7 repelling beads joined by 11 springs

Classical beads a to g move in a plane. Each of the springs ab, ae, ag, bc, cd, cf, cg, de, df, dg, fg has the energy r²/2, and each of the 21 pairs of beads adds −ln r, r being their distance. Springs can cross. Enclose the lowest energy E₀.

Bounds are rounded outwards (lower ones down, upper ones up), the best c down, and energies in other dimensions up. Unless stated otherwise, gaps come from the printed bounds.

For any w > 0, −ln r ≥ m(w) − wr²/2 with m = (1 + ln w)/2, and equality at w = 1/r². Giving each pair a weight w leaves Σ m(w) plus a quadratic form in the positions, with the matrix Ω = L − L(w), where L is the springs' graph Laplacian and L(w) that of the weights. So Ω ⪰ 0 proves E₀ ≥ Σ m(w).

Equal weights. The degrees are 3, 2, 4, 4, 2, 3, 4, and det(λ − L) = λ(λ² − 6λ + 7)(λ² − 7λ + 9)(λ² − 9λ + 19). Its lowest nonzero root, 1.5858, must cover the eigenvalue 7w of L(w), so w = 0.2265 (rounded down) and E₀ ≥ −5.10.

Paths. There are 11, 10 pairs at graph distances D = 1, 2. Try w = c/D². By Cauchy–Schwarz a pair's r² is at most D times the sum of r² along a shortest path, so it loads each spring there by c/D, shared equally among such paths. The loads, divided by c, are
ag bc de: 1 + 3/2 = 2.5
ab ae cd: 1 + 2/2 = 2
cf cg df dg fg: 1 + 1/2 = 1.5
Loads up to 1 keep Ω ⪰ 0, so c ≈ 0.4000. The unrounded c gives m ≈ 0.0419, −0.6513 and E₀ ≥ −6.06. Testing Ω directly allows c = 0.5395, for −2.92.

Free weights. E is convex in the Gram matrix of the beads, so its minimum in 6 dimensions is easy to find, and its unrounded distances give the best w, here rounded down.
pairs | D | r | w | m | r in 2D
ab ae | 1 | 1.458 | 0.47 | 0.1225 | 1.49
ag | 1 | 1.637 | 0.373 | 0.0069 | 1.54
bc de | 1 | 1.682 | 0.353 | −0.0206 | 1.71
cd | 1 | 1.409 | 0.503 | 0.1564 | 1.58
cf df | 1 | 1.214 | 0.678 | 0.3057 | 1.19
cg dg | 1 | 1.003 | 0.994 | 0.4970 | 0.87
fg | 1 | 1.211 | 0.682 | 0.3086 | 1.25
ac ad | 2 | 1.974 | 0.256 | −0.1813 | 2.06
af | 2 | 2.752 | 0.132 | −0.5125 | 2.79
bd ce | 2 | 2.594 | 0.148 | −0.4553 | 2.74
be | 2 | 2.767 | 0.13 | −0.5201 | 2.90
bf ef | 2 | 2.858 | 0.122 | −0.5519 | 2.85
bg eg | 2 | 2.045 | 0.239 | −0.2156 | 1.89
Ω has the diagonal 1.043, 0.538, 1.068, 1.068, 0.538, 0.586, 0.479, and exact elimination finds only the positive pivots 1.04, 0.269, 0.01, 0.660, 0.002, 0.004. So E₀ ≥ −1.56. Weights of 14 digits (<0.01 s) give −1.543, and with the best of 150 descents in 2D,
−1.543 ≤ E₀ ≤ −1.455.

Relative to the spring energy, which the virial theorem fixes at 10.5, the gap is 35% with equal weights, 44% with paths, 14% with the best c and 0.84% with free weights. The relaxed optimum spans 3 dimensions (numerically), with Σx² = 6.50, 4.82, 0.423 along its principal axes. The trial has Σx² = 6.56, 5.45. Of the gap, from unrounded values, 5.2% is the quadratic form Ω, and the tangents lose 94.8%, led by the rows of cg (43.0%), cd (16.1%) and bg (13.8%). The best energies found in 1D (2.010) and in 3D (−1.542) obey the same bound.